How much frustration a ferromagnet on a planar tiling (3.5²; 5⁴; 5⁶) survives, J = (−1, −1, J₃)

Spins 1/2 sit on an infinite planar tiling with the polygons (3.5²; 5⁴; 5⁶) around its vertices. Its 2D cell has ten sites (A, B1 to B3, C1 to C6), and B1(−1,1) is B1 shifted by (−1,1) cells. Each cell's 18 bonds form three symmetry classes:
class 1, J₁ = −1: A–B1, A–B1(−1,1), A–B2, A–B2(0,1), A–B3, A–B3(−1,0) (making a connected net)
class 2, J₂ = −1: B1–C1, B1–C6, B2–C3(−1,0), B2–C4, B3–C2, B3–C5(0,1) (making three-site paths)
class 3, J₃ > 0: C1–C2, C1–C3, C2–C3, C4–C5, C4–C6, C5–C6 (making triangles)
H = Σ J Sᵢ·Sⱼ counts each bond once, with ħ = 1. Bound J₃*, the largest J₃ at which the fully polarized state is a ground state.

Bounds are rounded outwards (lower ones down, upper ones up), and a tiny safety margin can shift even round values. Gaps come from the printed bounds.

Let p₁, p₂, p₃ average the singlet projector Π = 1/4 − S·S by class. A cell's energy exceeds the polarized state's by 6p₁ + 6p₂ − 6J₃p₃. Three spins obey aΠ₁₂ + bΠ₂₃ ≥ Π₁₃/(1/a + 1/b) for a, b > 0, like conductances in series. The path C1–B1–A–B3–C2 spans a class-3 bond. Sharing each ferromagnetic coupling among that path's symmetry copies gives 1/2 to each of its two class-1 bonds and 1/2 to each of its two class-2 bonds. So J₃* ≥ 1/(2 × 2 + 2 × 2) = 1/8.

To test a magnon, tilt the spins by small angles proportional to u = 0, 0, −1, 1, 0, 2, −2, −2, 2, 0 on A, B1, B2, B3, C1, C2, C3, C4, C5, C6 in every cell. A bond's Π is then proportional to (Δu)², and by class Σ(Δu)² is 4 × 1² = 4, 4 × 1² = 4 and 4 × 2² + 2 × 4² = 48. So J₃* ≤ (4 + 4)/48 = 1/6 < 0.167.

This optimized state lies below the polarized one for J₃ over its entry, by interval arithmetic.
state | J₃* ≤
one magnon, with Bloch phases (120°, −120°) per cell | 0.143
A search for compact bound states of two, three or four magnons found none that beats one magnon.

Spread the coefficients of 6p₁ + 6p₂ − 6J₃p₃ over a cluster to make an operator W, perhaps with added terms whose weights cancel over equivalent places. If W ≥ 0, then summing its symmetry copies shows that no state lies below the polarized one, so J₃* ≥ J₃. Here are two of 18 clusters tried with tuned weights, each the best trade-off of bound and simplicity in its size range:
I, a pentagon: A, B1, C1, C2, B3
II, a class-3 triangle with its three neighbours and three further sites: C1, C2, C3, B1, B3, B2(1,0), A, A(1,0), A(1,−1)
The table has the best J₃ at which a search by Newton's method certified each, to 0.001, with the number of free weights in brackets.
cluster | sites | equal weights | tuned weights | added pair terms | added four-site terms | gap relative to 0.143 | seconds
I | 5 | 0.124 | none free | none free | none free | 13% | <0.1
II | 9 | 0.142 | none free | none free | none free | 0.70% | <0.1

At J₃ = 0.14, number the sites of II from 1 to 9 and share out these weights evenly:
Π, class 1, total 6: 6 over 4–7, 4–9, 5–7, 5–8, 6–8, 6–9
Π, class 2, total 6: 6 over 1–4, 2–5, 3–6
Π, class 3, total −0.84: −0.84 over 1–2, 1–3, 2–3
Interval Cholesky factorization proves W ≥ 0.0060 outside the polarized multiplet, where it vanishes, so J₃* ≥ 0.14. The table's 0.142 comes from a separate certificate at that J₃, with equal weights.

The best lower bound is the table's entry for II with equal weights, whose certificate isn't printed. So 0.142 ≤ J₃* ≤ 0.143. The two sides are only 0.001 apart.